Bottom of the lowest band, from local energies, in a rectangular lattice with plane group p2mm

A particle in the infinite continuum has H = −∇² + V, where

V = 0.2 C₁ + 0.3 C₂
C₁ = cos y
C₂ = cos x cos y

The coordinates are the phases bᵢ·r of the cell's reciprocal basis, so ∇² = ∂x² + 0.5∂y², with energies in units of ħ²b₁²/2m. Reciprocal vectors G = (h, j) have integer entries, and |G|² = h² + 0.5j². Bound the least energy E₀, which is measured from V's mean.

Bounds are rounded outwards (lower ones down, upper ones up). Percentages come from the printed numbers.

Term by term, V ≥ v = −(0.2×1 + 0.3×1) = −0.5. To improve on E₀ ≥ −0.5, write H = (∇ + ∇S)†·(∇ + ∇S) + ε, with S real and periodic. Here ε = V + ∇²S − |∇S|² is the local energy of exp(−S). The first term is nonnegative and annihilates exp(−S), so min ε ≤ E₀ ≤ max ε (Barta).

Build S from C₁ and C₂. Each symmetrized wave C below has −∇²C = tC, so its coefficient in ∇Cᵢ·∇Cⱼ is that in CᵢCⱼ times (tᵢ + tⱼ − t)/2.

wave | t | size at most
C₁ | 0.5 | 1
C₂ | 1.5 | 1
C₃ = cos x | 1 | 1
C₄ = cos 2y | 2 | 1
C₅ = cos x cos 2y | 3 | 1
C₆ = cos 2x | 4 | 1
C₇ = cos 2x cos 2y | 6 | 1

C₁² = 1/2 + (1/2) C₄, so |∇C₁|² = 1/4 − (1/4) C₄
C₁C₂ = (1/2) C₃ + (1/2) C₅, so ∇C₁·∇C₂ = (1/4) C₃ − (1/4) C₅
C₂² = 1/4 + (1/4) C₄ + (1/4) C₆ + (1/4) C₇, so |∇C₂|² = 3/8 + (1/8) C₄ − (1/8) C₆ − (3/8) C₇

For S = s₁C₁ + s₂C₂, ε has mean −0.25 s₁² − 0.375 s₂², and its terms include C₁ times 0.2 − 0.5 s₁ and C₂ times 0.3 − 1.5 s₂.

The coefficients 0.4 and 0.2 would make ∇²S cancel V. Tuned for a term-by-term estimate, S = 0.3 C₁ + 0.2 C₂ gives
ε = −0.0375 + 0.05 C₁ − 0.03 C₃ + 0.0175 C₄ + 0.03 C₅ + 0.005 C₆ + 0.015 C₇.
The waves add up to at most 0.14750 in size, so E₀ ≥ −0.1850.

Tuned for the true minimum, S = 0.25 C₁ + 0.2 C₂ gives
ε = −0.030625 + 0.075 C₁ − 0.025 C₃ + 0.010625 C₄ + 0.025 C₅ + 0.005 C₆ + 0.015 C₇.
At (π/2, π), ε ≈ −0.1150, and subdivision proves −0.1152 ≤ ε ≤ 0.076 everywhere.

Since min ε is concave in S, it can be maximized numerically, and then proved by subdivision. The listed waves join S in order of their terms' sizes in the last ε above. The shortfall is measured from the upper end of −0.0544953 ≤ E₀ ≤ −0.0544952, which Ritz's method and a Schur complement give in 508 fully symmetric functions (the ground state is positive, so it has that symmetry).

waves in S | rounded coefficients of C₁, C₂ | E₀ ≥ | relative shortfall | time
C₁ and C₂ | 0.25, 0.20 | −0.1152 | 111% | 33 ms
+ C₃, C₅ | 0.34, 0.19 | −0.0774 | 42% | 35 ms
+ C₄, C₆, C₇ | 0.38, 0.19 | −0.0625 | 15% | 45 ms
+ 7 more from the previous row's ε | 0.39, 0.19 | −0.05550 | 1.8% | 0.2 s
+ 14 more from the previous row's ε | 0.40, 0.19 | −0.054532 | 0.068% | 0.3 s

Add one wave to C₁ and C₂ and optimize again. C₃ with a rounded coefficient of −0.059 gives E₀ ≥ −0.0818 (removing 55% of the shortfall), C₄ with 0.022 gives −0.1028 (20%), C₅ with 0.020 gives −0.0871 (46%), C₆ with −0.0051 gives −0.1086 (11%) and C₇ with 0.0036 gives −0.1001 (25%).

Second-order perturbation theory gives −0.2²×(1/2)/0.5 − 0.3²×(1/4)/1.5 ≈ −0.05500, which is provably too low, by about 0.93% of |E₀|.